Ten strictly correlated electrons in a three-dimensional harmonic dot

In continuous three-dimensional space, ten electrons have the angle-averaged density ρ of oscillator orbitals of unit length. By radial nodes and angular momentum, the occupations are 2 in (0, 0), 6 in (0, 1) and 2 in (0, 2). Pairs at distance d repel with w = 1/d. V is the least mean repulsion of any plan, a joint distribution of the 10 positions with density ρ.

Bounds on V are rounded outwards (lower ones down, upper ones up), and percentages come from the printed numbers unless stated otherwise. Each ⟨1/r⟩_k is rounded up.

A simple plan puts electron k in the k-th concentric shell of unit charge, in a random direction. By Newton's theorem it sees the inner ones as central charges, so V ≤ Σ(k − 1)⟨1/r⟩_k ≤ 1·1.08 + 2·0.902 + 3·0.795 + 4·0.716 + 5·0.653 + 6·0.597 + 7·0.544 + 8·0.489 + 9·0.409 ≤ 26.4.

Upper bounds. The mean number N(r) within r is 1, 2, … at r = 0.818, 1.03, 1.19, 1.33, 1.47, 1.60, 1.75, 1.93, 2.19. Cut ρ into 2000 thin shells of equal weight, deal them into 200 equally likely configurations, optimize each one's angles and rotate it at random. Placing electrons at N(r) = t, 1 + t, 2 + t, … for 0 < t < 1 gives V ≤ 21.9191, the zigzag t, 2 − t, 2 + t, 4 − t, 4 + t, … gives 21.8774, and annealing the deal gives 21.8652 (7 s).

Lower bounds. Suppose w ≥ g = u(r) + u(r′) + Σ_{l≤L} K_l(r, r′) P_l(cos θ) at all radii and mutual angles θ, where each kernel K_l is positive semidefinite. Summed over all pairs and self-pairs, its term is a sum of squared multipole moments, which average at least those of ρ (zero for l > 0). So V ≥ 9∫ρu + ½∬ρρK₀ − ½Σ∫ρK_l(r, r). A semidefinite program finds g in 18 radial splines, and interval arithmetic checks it everywhere, lowering it slightly where needed. Gaps to the best plan are relative to its repulsion:
L | unknowns | V ≥ | gap | time | g at r = r′ = 1.5
0 | 171 | 16.0585 | 27% | 5 s | 0.333
1 | 342 | 20.8075 | 4.8% | 7 s | 0.469 + 0.200 cos θ
2 | 513 | 21.6373 | 1.0% | 8 s | 0.511 + 0.262 cos θ + 0.084 P₂
3 | 684 | 21.8474 | 0.081% | 9 s | 0.536 + 0.306 cos θ + 0.136 P₂ + 0.039 P₃
4 | 855 | 21.8475 | 0.081% | 11 s | 0.536 + 0.306 cos θ + 0.136 P₂ + 0.039 P₃
Terms of g under 0.0005 in size are left out.

So 21.8475 ≤ V ≤ 21.8652. What follows is uncertified. In the best plan, multipole fluctuations account for 3% of the unrounded gap (l = 0), 6% (l = 1), 13% (l = 2), 9% (l = 3) and 3% (l = 4). The rest is any other l, w − g on the plan's pairs, and discretization.

The bound's derivative approximates the Kantorovich potential v = δV/δρ; a trap −v would balance the repulsion. The last three columns are averages over the best plan, for an electron at r and for the count within r:
r | N(r) | ρ | v − v(2.6) | r² × outward force | distance to nearest neighbour | count's variance
0.49 | 0.20 | 0.42 | 2.97 | 0.23 | 1.4 | 0.16
0.7 | 0.61 | 0.45 | 2.75 | 0.62 | 1.4 | 0.24
0.95 | 1.58 | 0.44 | 2.40 | 1.40 | 1.5 | 0.56
1.1 | 2.42 | 0.41 | 2.16 | 2.00 | 1.4 | 0.79
1.3 | 3.78 | 0.34 | 1.83 | 2.82 | 1.5 | 0.90
1.4 | 4.52 | 0.30 | 1.66 | 3.24 | 1.5 | 0.27
1.5 | 5.25 | 0.26 | 1.50 | 3.73 | 1.5 | 0.24
1.7 | 6.65 | 0.18 | 1.17 | 4.54 | 1.5 | 1.26
1.8 | 7.28 | 0.14 | 1.02 | 4.90 | 1.6 | 1.40
2 | 8.31 | 0.087 | 0.726 | 5.58 | 1.7 | 0.77
2.3 | 9.29 | 0.034 | 0.336 | 6.38 | 2.0 | 0.21
2.6 | 9.76 | 0.011 | 0 | 6.95 | 2.2 | 0.18

How closely the rounded series for g follow w at r = r′ = 1.5:
θ | w | L = 1 | L = 2 | L = 4
15° | 2.554 | 0.662 | 0.840 | 0.985
30° | 1.288 | 0.642 | 0.790 | 0.899
45° | 0.871 | 0.610 | 0.717 | 0.779
60° | 0.667 | 0.569 | 0.632 | 0.655
75° | 0.548 | 0.521 | 0.545 | 0.547
90° | 0.471 | 0.469 | 0.469 | 0.468
105° | 0.420 | 0.417 | 0.410 | 0.416
120° | 0.385 | 0.369 | 0.370 | 0.383
150° | 0.345 | 0.296 | 0.337 | 0.343
180° | 0.333 | 0.269 | 0.333 | 0.327

Each program's dual is a relaxed pair distribution. In any plan 10 + 2⟨Σ_{i<j} P_l(cos θ)⟩ is a mean square, but these distributions need to keep it nonnegative only for l ≤ L:
l | L = 1 | L = 2 | L = 4 | plan
1 | 0.2 | 0.1 | 0.1 | 0.1
2 | −31 | 0.8 | 0.9 | 0.6
3 | 24 | −24 | 0.4 | 0.2
4 | 35 | 47 | 2.0 | 0.6
5 | −4 | 2.0 | 29 | 26
6 | −5 | 22 | 12 | 18

Some of the plan's configurations, as radii and angles from the outermost, with their repulsion before rounding:
2.8 at 0°, 1.7 at 123°, 1.7 at 123°, 1.7 at 123°, 1.7 at 123°, 1.3 at 62°, 1.3 at 62°, 1.2 at 60°, 1.2 at 60°, 0.40 at 179°: repulsion 21.8
2.6 at 0°, 1.9 at 121°, 1.9 at 121°, 1.6 at 120°, 1.6 at 120°, 1.4 at 68°, 1.3 at 63°, 1.1 at 59°, 1.0 at 58°, 0.56 at 168°: repulsion 21.8
2.2 at 0°, 1.9 at 119°, 1.9 at 120°, 1.8 at 119°, 1.8 at 120°, 1.2 at 66°, 1.1 at 65°, 1.1 at 64°, 1.1 at 64°, 0.66 at 178°: repulsion 21.9
2.4 at 0°, 2.1 at 120°, 2.0 at 106°, 1.6 at 120°, 1.5 at 127°, 1.4 at 67°, 1.4 at 67°, 1.0 at 64°, 0.86 at 52°, 0.73 at 156°: repulsion 21.9
2.2 at 0°, 2.2 at 116°, 2.1 at 106°, 1.5 at 122°, 1.5 at 127°, 1.5 at 68°, 1.4 at 69°, 0.95 at 62°, 0.84 at 55°, 0.79 at 153°: repulsion 21.9